Casimir bounds for V₁₄ as a hexacapped hexagonal bipyramid

Sites 1…6, 13, 14 are V³⁺ (s = 1); sites 7…12 are V⁴⁺ (s = 1/2). H = Σ J Sᵢ·Sⱼ over 36 bonds (model values, cm⁻¹):
J = 60 on 1–7, 1–12, 2–7, 2–8, 3–8, 3–9, 4–9, 4–10, 5–10, 5–11, 6–11, 6–12
J = 20 on 1–13, 1–14, 2–13, 2–14, 3–13, 3–14, 4–13, 4–14, 5–13, 5–14, 6–13, 6–14, 7–13, 8–14, 9–13, 10–14, 11–13, 12–14
J = 10 on 1–2, 1–6, 2–3, 3–4, 4–5, 5–6
Bound E₀, the lowest of its 419,904 energies, by splitting H into solvable pieces.

Bounds are rounded outwards (lower ones down, upper ones up). Gaps, the slack and its shares come from the printed numbers.

If H is a sum of pieces, E₀ is at least the sum of their lowest eigenvalues. S(A) sums the spins on the sites A, so S(A)² = Σ s(s+1) + 2Σ Sᵢ·Sⱼ. Two such spins of sizes a and b, coupled to c (written a ⊗ b → c), have S(A)·S(B) = [c(c+1) − a(a+1) − b(b+1)]/2. Images are under the 12 symmetries generated by (2 6)(3 5)(7 12)(8 11)(9 10)(13 14) and (1 2)(3 6)(4 5)(8 12)(9 11).

Minimizing each bond, E₀ ≥ −6×10×1×(1 + 1) − 12×60×(1/2)×(1 + 1) − 12×20×1×(1 + 1) − 6×20×(1/2)×(1 + 1) = −1440. That would need S₁₃·S(1…7,9,11) = −6×2 − 3×1 = −15, below its minimum −8.5.

A star is a site with some of its neighbours. A linear program shares the couplings among stars:
  5 S₁·S(2,6,7,12,13,14) ≥ −5×1×(5 + 1) = −30 [6 images]
  15 S₁₃·S(1…6) ≥ −15×1×(6 + 1) = −105; likewise S₁₄·S(1…6)
  20 S₇·S(1,2,13) ≥ −20×(1/2)×(3 + 1) = −40 [6 images]
  35 S₇·S(1,2) ≥ −35×(1/2)×(2 + 1) = −52.5; likewise S₈·S(2,3), S₉·S(3,4), S₁₀·S(4,5), S₁₁·S(5,6) and S₁₂·S(1,6)
Pairs in several pieces get their full J: 2×5 = 10 on 1–2; 35 + 20 + 5 = 60 on 1–7; 15 + 5 = 20 on 1–13 (and pairs equivalent by symmetry). So E₀ ≥ −6×30 − 2×105 − 6×40 − 6×52.5 = −945. No weights do better: ⟨Sᵢ·Sⱼ⟩ = −13/12 on 1–2; −0.75 on 1–7; −7/6 on 1–13; −0.5 on 7–13 (and images) obeys all such inequalities at this energy. But it makes S(1,2,7,13)² = 6.75 + 2×(−13/12 − 2×0.75 − 2×7/6 − 0.5) = −49/12, below its minimum 0.75.

Adding triangles and tetrahedra:
  5 S₁₃·S(1…6) ≥ −5×1×(6 + 1) = −35; likewise S₁₄·S(1…6)
  5 S(1,2,7,13)² ≥ 5×(1/2)×(3/2) = 3.75 [6 images]
  2.5 S(1,7,13)² ≥ 2.5×(1/2)×(3/2) = 1.875 [12 images]
  45 S₇·S(1,2) ≥ −45×(1/2)×(2 + 1) = −67.5; likewise S₈·S(2,3), S₉·S(3,4), S₁₀·S(4,5), S₁₁·S(5,6) and S₁₂·S(1,6)
Pairs in several pieces get their full J: 45 + 10 + 5 = 60 on 1–7; 10 + 2×5 = 20 on 1–13, 7–13 (and pairs equivalent by symmetry). Subtract the squares' s(s+1) terms, 150×2 + 60×0.75 = 345. So E₀ ≥ −2×35 + 6×3.75 + 12×1.875 − 6×67.5 − 345 = −775. Bicliques such as S(13,14)·S(1…6) gain nothing.

S(A)², S(B)² and S(A)·S(B) commute, so mixed pieces are solvable too, bonded or not:
  20 S₁₃·S(1…7,9,11) + 2 S(1…7,9,11)² is least at 1 ⊗ 9/2 → 7/2: 20×(−5.5) + 2×24.75 = −60.5 [2 images]
  −4 S(1,2,7)·S(3,4,9) + 1.5 S(1,2,7)² + 1.5 S(3,4,9)² is least at 5/2 ⊗ 5/2 → 5: −4×6.25 + 1.5×8.75 + 1.5×8.75 = 1.25 [6 images]
  50 S₇·S(1,2) ≥ −50×(1/2)×(2 + 1) = −75; likewise S₈·S(2,3), S₉·S(3,4), S₁₀·S(4,5), S₁₁·S(5,6) and S₁₂·S(1,6)
Pairs in several pieces get their full J: 2×4 + 2×3 − 4 = 10 on 1–2; 2×4 − 2×4 = 0 on 1–3, 1–4; 50 + 4 + 2×3 = 60 on 1–7; 4 − 4 = 0 on 1–8, 1–9, 7–9 (and pairs equivalent by symmetry). Subtract the squares' s(s+1) terms, 60×2 + 30×0.75 = 142.5. So E₀ ≥ −2×60.5 + 6×1.25 − 6×75 − 142.5 = −706.

Any state's mean energy bounds E₀ from above. A collinear state with 7…14 down frustrates 1–2, 1–6, 2–3, 3–4, 4–5, 5–6, 7–13, 8–14, 9–13, 10–14, 11–13, 12–14 and gives −12×30 − 12×20 + 12×10 = −480. In a coupled state Sᵢ acts as gᵢS(A) (projection theorem), with g = 1 at first. Joining A to B adds the energy K times the product S(A)·S(B), where K = Σ J gᵢgⱼ over the bonds between them:
  Align S(1,6) to 2: g = 1/2, inner bonds 10×1 = 10.
  Align S(2,3) to 2: g = 1/2, inner bonds 10×1 = 10.
  Align S(4,5) to 2: g = 1/2, inner bonds 10×1 = 10.
  Align S(7,11,13,14) to 3: g = 1/6 for s = 1/2 and 1/3 for s = 1, inner bonds 2×20×0.5 = 20.
  S(4,5) with S₁₀, 2 ⊗ 1/2 → 3/2: product (3.75 − 6 − 0.75)/2 = −1.5, K = 2×60×(1/2) = 60, energy −90; g scales by (6 − 1.5)/3.75 = 6/5 and −1/5.
  S(2,3) with S₈, 2 ⊗ 1/2 → 3/2: product (3.75 − 6 − 0.75)/2 = −1.5, K = 2×60×(1/2) = 60, energy −90; g scales by (6 − 1.5)/3.75 = 6/5 and −1/5.
  S(1,6) with S₁₂, 2 ⊗ 1/2 → 3/2: product (3.75 − 6 − 0.75)/2 = −1.5, K = 2×60×(1/2) = 60, energy −90; g scales by (6 − 1.5)/3.75 = 6/5 and −1/5.
  S(2,3,8) with S(4,5,10), 3/2 ⊗ 3/2 → 3: product (12 − 3.75 − 3.75)/2 = 2.25, K = 10×(3/5)×(3/5) = 3.6, energy 8.1; g scales by 1/2 and 1/2.
  S(2,3,4,5,8,10) with S₉, 3 ⊗ 1/2 → 5/2: product (8.75 − 12 − 0.75)/2 = −2, K = 2×60×(3/10) = 36, energy −72; g scales by (12 − 2)/8.75 = 8/7 and −1/7.
  S(1,6,12) with S(2,3,4,5,8,9,10), 3/2 ⊗ 5/2 → 4: product (20 − 3.75 − 8.75)/2 = 3.75, K = 2×10×(12/35)×(3/5) = 144/35, energy 108/7; g scales by (3.75 + 3.75)/20 = 3/8 and 5/8.
  S(1…6,8,9,10,12) with S(7,11,13,14), 4 ⊗ 3 → 1: product (2 − 20 − 12)/2 = −15, K = 145/6, energy −362.5.
So E₀ ≤ 3×10 + 20 − 3×90 + 8.1 − 72 + 108/7 − 362.5 = −22084/35, with S = 1.

method | certified E₀ | relative gap to −679.36
36 bonds | ≥ −1440.00 | 112%
+ 1370 stars | ≥ −945.00 | 39%
+ 36 triangles and tetrahedra | ≥ −775.00 | 14%
+ 129 bicliques | ≥ −775.00 | 14%
14 pieces as above | ≥ −706.00 | 3.9%
best mixed pieces found on pairs, ≤ 6 connected sites, stars or bicliques (0.1 s) | ≥ −703.11 | 3.5%
SDP, ⟨O†O⟩ ≥ 0 for O linear in the spins (13 moments, <0.1 s) | ≥ −1094.85 | 61%
SDP, O quadratic (361 moments, 0.6 s) | ≥ −684.17 | 0.71%
collinear | ≤ −480.00 | 29%
coupled | ≤ −630.97 | 7.1%
matrix-product state (80 multiplets kept, S = 1, 1 s) | ≤ −679.36 | 0

Uncertified ⟨Sᵢ·Sⱼ⟩, averaged over images, in the matrix-product state (coupled state in brackets): 0.865 (0.892) on 1–2, −0.726 (−0.658) on 1–7, −1.068 (−1.089) on 1–13, 0.401 (0.423) on 7–13. The last split's slack, −679.36 + 706 = 26.64, divides among its pieces by how far their means in that state (from unrounded correlations) exceed their minima:
piece | mean | minimum | share with images
50 S₇·S(1,2) | −72.64 | −75 | 53%
−4 S(1,2,7)·S(3,4,9) + 1.5 S(1,2,7)² + 1.5 S(3,4,9)² | 3.06 | 1.25 | 41%
20 S₁₃·S(1…7,9,11) + 2 S(1…7,9,11)² | −59.69 | −60.5 | 6%